Young-diagram inequalities for an SU(4) strip with three sites and one hexagon per cell

For each n ∈ ℤ, the sites aₙ, bₙ and cₙ have four states (colours), P swaps two sites, and

H = Σₙ [P(aₙ, bₙ) + P(aₙ, cₙ) + P(cₙ, aₙ₊₂) + P(bₙ, bₙ₊₁)].

Bound the ground-state energy per cell, e, in exact rationals.

Bounds are rounded outwards (lower ones down, upper ones up), but values after ≈ are rounded to the nearest. The gap and percentages come from the printed bounds.

Averaged over n, let x = ⟨P(aₙ, bₙ)⟩, y = ⟨P(aₙ, cₙ) + P(cₙ, aₙ₊₂)⟩/2 and z = ⟨P(bₙ, bₙ₊₁)⟩, so that e = x + 2y + z. A block here is two groups of sites, with one coupling inside each and one between them. The sum P(A) of all swaps in a group equals Σ(column − row) over the boxes of its Young diagram, which has at most four rows and is written by row lengths. The swaps across are P(A; B) = P(A ∪ B) − P(A) − P(B), and α⊗β → γ gives the diagrams of A, B and A ∪ B. A block's lowest level, averaged over its images under the lattice's symmetries, is a linear inequality on the means, and a linear program combines these.

Single bonds give x ≥ −1, y ≥ −1 and z ≥ −1, so e ≥ −1 − 2 − 1 = −4. Such blocks of three, four, five or six gain nothing in x, y and z alone.

Bring in the uncoupled p = ⟨P(bₙ, cₙ) + P(cₙ, bₙ₊₂)⟩/2, which must cancel in the end:
- 2P(b₁, c₁; a₁) − P(b₁, c₁) is least for [11]⊗[1] → [111], at 2(−3 + 1) − (−1) = −3, tied with [2]⊗[1] → [21], so 2x + 2y − p ≥ −3.
- P(c₁, b₂, a₃, c₃, b₄; b₃) is least for [221]⊗[1] → [2211], at −5 + 2 = −3, tied with [311]⊗[1] → [3111], so x + 2z + 2p ≥ −3.
Then e = (2/5)(2x + 2y − p) + (1/5)(x + 2z + 2p) + (6/5)y + (3/5)z ≥ −6/5 − 3/5 − 6/5 − 3/5 = −18/5 = −3.6. An optimal point is x = −3/5, y = −1, z = −1, p = −1/5.

Bring in the uncoupled q = ⟨P(aₙ, bₙ₊₁) + P(bₙ, aₙ₊₁)⟩/2, r = ⟨P(aₙ, aₙ₊₂)⟩ and t = ⟨P(bₙ, bₙ₊₂)⟩, which must cancel in the end:
- P(b₁, c₁, b₂, a₃; a₁, b₃) is least for [211]⊗[2] → [2211], at −5 + 2 − 1 = −4, tied with [22]⊗[11] → [2211], [22]⊗[2] → [222] and [31]⊗[11] → [3111], so 2x + y + z + p + q + r + t ≥ −4.
- P(a₁, c₁, b₂, b₃, c₃; a₃) is least for [221]⊗[1] → [2211], at −5 + 2 = −3, tied with [311]⊗[1] → [3111], so x + 2y + q + r ≥ −3.
- P(a₁, c₁, b₃, c₃; a₃) is least for [211]⊗[1] → [2111], at −5 + 2 = −3, so x + 2y + r ≥ −3.
- 3P(b₁, a₂, b₃; b₂) − P(b₁, a₂, b₃) is least for [111]⊗[1] → [1111], at 3(−6 + 3) − (−3) = −6, tied with [21]⊗[1] → [211] and [3]⊗[1] → [31], so 3x + 6z − 2q − t ≥ −6.
- 2P(a₁, a₃; c₁) − P(a₁, a₃) is least for [11]⊗[1] → [111], at 2(−3 + 1) − (−1) = −3, tied with [2]⊗[1] → [21], so 4y − r ≥ −3.
- P(b₁, b₃) is ±1, so t ≥ −1.
Then e = (1/14)(2x + y + z + p + q + r + t) + (1/14)(2x + 2y − p) + (5/21)(x + 2y + q + r) + (1/84)(x + 2y + r) + (13/84)(3x + 6z − 2q − t) + (9/28)(4y − r) + (1/12)t ≥ −2/7 − 3/14 − 5/7 − 1/28 − 13/14 − 27/28 − 1/12 = −271/84 ≈ −3.2262. An optimal point is x = −5/14, y = −79/84, z = −83/84, p = 17/42, q = 0, r = −16/21, t = −1.

All two-group blocks of up to six among nine consecutive sites (ordered a₁, b₁, c₁, a₂, …), with 18 unknowns, give e ≥ −3.1843 from 11 inequalities, a separate certificate that is not printed. The uncoupled p, q, r and t were picked with hindsight, by trying subsets of the means in this program's certificate.

From above, take products of antisymmetrized blocks. A swap is −1 inside one, and between blocks its mean is the chance of equal colours. Periods of 1, 2, 3 and 4 cells were searched.
- Single sites, repeated every two cells: give colour 1 to a₁, a₂, colour 2 to b₁, c₁, c₂ and colour 3 to b₂. Then x = 0, y = 0 and z = 0, so e ≤ 0.
- Pairs, repeated every four cells: antisymmetrize a₁c₁ in colours {1, 2}, b₁b₂ in colours {3, 4}, a₂c₂ in colours {1, 2}, a₃c₃ in colours {3, 4}, b₃b₄ in colours {1, 2} and a₄c₄ in colours {3, 4}. Then x = 0, y = (−4×1 + 4×0)/8 = −1/2 and z = (−2×1 + 2×0)/4 = −1/2, so e ≤ −3/2 = −1.5.
- Up to four sites, repeated every four cells: antisymmetrize a₁b₁a₂b₂ in a singlet, c₁a₃b₃c₃ in a singlet and c₂a₄b₄c₄ in a singlet. Then x = −1, y = (4×1/4 − 4×1)/8 = −3/8 and z = (−1 + 3×1/4)/4 = −1/16, so e ≤ −29/16 = −1.8125.

Numerically, weighted clusters of 8 sites certify e ≥ −3.150 (0.9 s for the best cluster tried), and a matrix-product state of bond dimension 32 certifies e ≤ −2.372 (29 s). The gap between the rational bounds −3.1843 (from all two-group blocks) and −29/16 is 1.37, about 41% of the best upper bound's depth below the infinite-temperature energy of 1.

The matrix-product state has x = −0.670, y = −0.602, z = −0.499, p = −0.063, q = 0.016, r = 0.136 and t = 0.132 (uncertified).